Weighted clusters for the spin-1/2 XXZ model on a modulated body-centred cubic lattice, J = (0.6, 1, 0.5), Δ = 0.5

Spins 1/2 sit on an infinite body-centred cubic lattice with a periodic pattern of couplings. Its 3D cell has three sites (A1 to A3), and A3(−1,0,0) is A3 shifted by (−1,0,0) cells. Each cell's twelve bonds form three symmetry classes:
class 1, J₁ = 0.6: A1–A2, A1–A3, A2–A3(−1,0,0) (making chains)
class 2, J₂ = 1: A1–A2(0,0,1), A1–A2(0,1,1), A1–A3(0,1,0), A1–A3(0,1,1), A2–A3(−1,1,0), A2–A3(−1,0,−1) (making a connected net)
class 3, J₃ = 0.5: A1–A1(1,0,0), A2–A2(1,0,0), A3–A3(1,0,0) (making chains)
H = Σ J (SˣᵢSˣⱼ + SʸᵢSʸⱼ + Δ SᶻᵢSᶻⱼ) counts each bond once, with Δ = 0.5 and ħ = 1. Bound the ground-state energy per site, e.

Bounds are rounded outwards (lower ones down, upper ones up). Unless stated otherwise, gaps and percentages come from the printed numbers.

Let t₁, t₂, t₃ be the means of ⟨SˣSˣ + SʸSʸ⟩ over each class and z₁, z₂, z₃ those of ⟨SᶻSᶻ⟩ over each class. Then e = 0.6 t₁ + 2t₂ + 0.5 t₃ + 0.3 z₁ + z₂ + 0.25 z₃. One bond splits by its total Sᶻ, with levels −0.375, 0.225, 0.075 in class 1; −0.625, 0.375, 0.125 in class 2; −0.3125, 0.1875, 0.0625 in class 3. Term by term, e ≥ −0.375 − 2 × 0.625 − 0.3125 = −1.9375.

Any state bounds e from above. These repeat a unit along the given cell vectors, perhaps with commuting or disjoint gates on top, so that interval arithmetic can evaluate them on the infinite lattice.
optimized unit | repeated by | e ≤
six unentangled spins | (2,0,0) (0,1,0) (0,0,1) | −0.775 + 10⁻⁶
six spins with 24 commuting gates exp(−iθSᶻSᶻ), one a bond, in local axes | (2,0,0) (0,1,0) (0,0,1) | −0.8410
one 16-site and one 8-site cluster | (2,1,0) (2,−1,0) (0,1,2) | −0.8107
one 12-site cluster joined by three 4-site gates | (2,0,0) (0,1,2) (0,1,0) | −0.8305

For Anderson's cluster bound, spread one cell's total couplings, 1.8 for t₁, 6 for t₂, 1.5 for t₃, 0.9 for z₁, 3 for z₂ and 0.75 for z₃, over the matching terms in a cluster, to make an operator W. Averaged over its symmetry copies, ⟨W⟩ = 3e in the ground state, so e ≥ λ/3 for its lowest eigenvalue λ. The weights can be tuned, and other terms added with weights that cancel over equivalent places, since neither changes that average. These are six of 50 clusters tried with tuned weights, each the best trade-off of bound and simplicity in its size range, except V, picked as a weaker contrast:
I, a square with two of its 22 neighbours: A1, A2, A1(0,0,−1), A3(0,1,0), A2(1,0,0), A3(−1,1,0)
II, a square with four of its 20 neighbours: A1, A2, A3(−1,1,0), A3(0,1,0), A1(−1,0,0), A2(1,0,0), A1(0,0,−1), A2(0,1,1)
III, a square with six of its 22 neighbours: A1, A2, A1(0,0,−1), A3(0,1,0), A2(1,0,0), A3(−1,1,0), A1(−1,0,−1), A1(−1,0,0), A2(−1,0,0), A2(0,1,0)
IV, a square with eight of its 20 neighbours: A1, A2, A3(−1,1,0), A3(0,1,0), A1(0,0,−1), A2(0,1,1), A1(0,1,0), A2(0,1,0), A1(−1,0,0), A2(1,0,0), A1(−1,0,−1), A2(1,1,1)
V, a square with eight of its 22 neighbours: A1, A2, A2(1,0,0), A1(1,0,0), A3, A3(0,1,0), A1(0,−1,−1), A2(1,0,1), A1(0,0,−1), A2(1,1,1), A3(1,1,0), A3(−1,1,0)
VI, a square with ten of its 20 neighbours: A1, A2, A3(−1,1,0), A3(0,1,0), A1(−1,0,0), A2(1,0,0), A3, A3(−1,0,0), A1(0,0,−1), A2(0,1,1), A1(0,1,0), A2(0,1,0), A1(−1,0,−1), A2(1,1,1)

The table has certified lower bounds on e, with the number of free weights in brackets. The gap is from a row's best bound to the best trial state's energy, relative to that energy's magnitude, 0.8410.
cluster | sites | bonds by class | equal weights | tuned weights | added pair terms | added four-site terms | gap | seconds
I | 6 | 1+5+2 | −1.0648 | −1.0535 (10) | −1.0301 (16) | −1.0295 (28) | 22% | 0.2
II | 8 | 1+8+3 | −1.0479 | −1.0178 (8) | −1.0171 (12) | −1.0171 (22) | 21% | 0.4
III | 10 | 3+9+5 | −1.0215 | −0.9654 (28) | −0.9564 (60) | not run | 14% | 3
IV | 12 | 4+12+5 | −0.9654 | −0.9232 (18) | −0.9215 (36) | not run | 9.6% | 3
V | 12 | 4+12+4 | −0.9646 | −0.9490 (14) | −0.9359 (36) | not run | 11% | 2
VI | 14 | 8+12+6 | −0.9639 | −0.9160 (24) | −0.9101 (54) | not run | 8.2% | 22
On VI, tuned weights close 39% of the gap from −0.9639 and added pair terms 4.8%.

Number the sites of II from 1 to 8. Each row's terms share its weight evenly.
for | terms | equal weight | mean in a ground state of that W | tuned weight
t₁ | 1–2 | 1.8 | −0.350 | 1.8
t₂ | 1–4, 2–3 | 1.5 | −0.226 | 3.8
t₂ | 1–8, 2–7 | 1.5 | −0.278 | 1.5
t₂ | 3–5, 4–6 | 1.5 | −0.340 | 0.3
t₂ | 3–8, 4–7 | 1.5 | −0.321 | 0.4
t₃ | 1–5, 2–6 | 1 | −0.248 | 1.2
t₃ | 3–4 | 0.5 | −0.209 | 0.3
z₁ | 1–2 | 0.9 | −0.128 | 0.9
z₂ | 1–4, 2–3 | 0.75 | −0.049 | −0.6
z₂ | 1–8, 2–7 | 0.75 | −0.079 | 1.6
z₂ | 3–5, 4–6 | 0.75 | −0.115 | 1
z₂ | 3–8, 4–7 | 0.75 | −0.103 | 1
z₃ | 1–5, 2–6 | 0.5 | −0.058 | 0.4
z₃ | 3–4 | 0.25 | −0.037 | 0.35
Equal weights let t₂ be −0.340 on 3–5 but −0.226 on the equivalent 1–4. Tuning gives these two terms the weights 0.15 and 1.9, and both means become −0.295 in a mixture of the tuned W's lowest states. For total Sᶻ = 0, 1, 2, 3, 4, W's lowest levels are −3.0534, −2.9337, −2.4572, −1.2280, 1.1625. With these rounded weights, interval Cholesky factorization proves W ≥ −3.0535, so e ≥ −1.0179. The table's −1.0178 comes from a separate certificate, with the weights tuned to seven decimals.

That optimum still tells apart operators that the lattice makes equivalent. Added terms equalize the sets (a) and (b) in turn.
set | added terms | mean just before its turn | weight
(a) | SˣSˣ + SʸSʸ on 1–3, 2–4 | 0.224 | −1.776
(a) | SˣSˣ + SʸSʸ on 3–7, 4–8 | 0.228 | 0.846
(a) | SˣSˣ + SʸSʸ on 5–8, 6–7 | 0.226 | 0.93
(b) | Sᶻ₁Sᶻ₃, Sᶻ₂Sᶻ₄ | 0.021 | −1.208
(b) | Sᶻ₃Sᶻ₇, Sᶻ₄Sᶻ₈ | 0.022 | 0.811
(b) | Sᶻ₅Sᶻ₈, Sᶻ₆Sᶻ₇ | 0.022 | 0.397
The 14 earlier weights are now 1.8, 2.57, 1.966, 0.878, 0.586, 1.263, 0.237, 0.9, 1.442, 0.65, 0.375, 0.533, 0.282, 0.468. With this rounding, W ≥ −3.0513, so e ≥ −1.0171, a gain of 0.0008. With unrounded weights, the two steps bring 31% and 69% of the gain.

The best lower bound is the table's entry for VI with added pair terms, whose certificate isn't printed. So −0.9101 ≤ e ≤ −0.8410, which is 0.0660 to 0.1351 below the unentangled state's −0.775. Quantum Monte Carlo on 1080 sites at temperature 1/40 gives an uncertified −0.8486 ± 0.0003, 89% of the way from the lower bound to the upper.
uncertified mean | optimum of cluster VI | best trial state | difference × coefficient in e
t₁ | −0.2732 | −0.2470 | 0.0157
t₂ | −0.2730 | −0.2646 | 0.0168
t₃ | −0.2657 | −0.2432 | 0.0113
z₁ | −0.0434 | −0.0181 | 0.0076
z₂ | −0.0440 | −0.0328 | 0.0112
z₃ | −0.0412 | −0.0149 | 0.0066
The last column adds up to 0.0692, which differs from cluster VI's gap of 0.0691 owing to rounding.

Retuning cluster IV, without added terms, at other values of Δ gives these bounds, beside some of its uncertified means:
Δ | e ≥ | z₁ | z₂ | z₃
−0.1 | −0.8532 | −0.04 | −0.03 | −0.03
0.1 | −0.8745 | −0.04 | −0.03 | −0.03
0.3 | −0.8974 | −0.04 | −0.04 | −0.04
0.7 | −0.9562 | −0.07 | −0.06 | −0.06
0.9 | −1.0031 | −0.10 | −0.09 | −0.09
1.3 | −1.1708 | −0.18 | −0.18 | −0.18
Used as a trial state at another Δ, the original ground state has energy e + (0.6 z₁ + 2z₂ + 0.5 z₃)(Δ − 0.5), which can't be below that row's bound. Since e ≤ −0.8410, Δ = 0.9 gives 0.6 z₁ + 2z₂ + 0.5 z₃ ≥ (−1.0031 + 0.8410)/0.4 ≥ −0.406 and Δ = −0.1 gives 0.6 z₁ + 2z₂ + 0.5 z₃ ≤ (−0.8532 + 0.8410)/(−0.6) ≤ 0.021.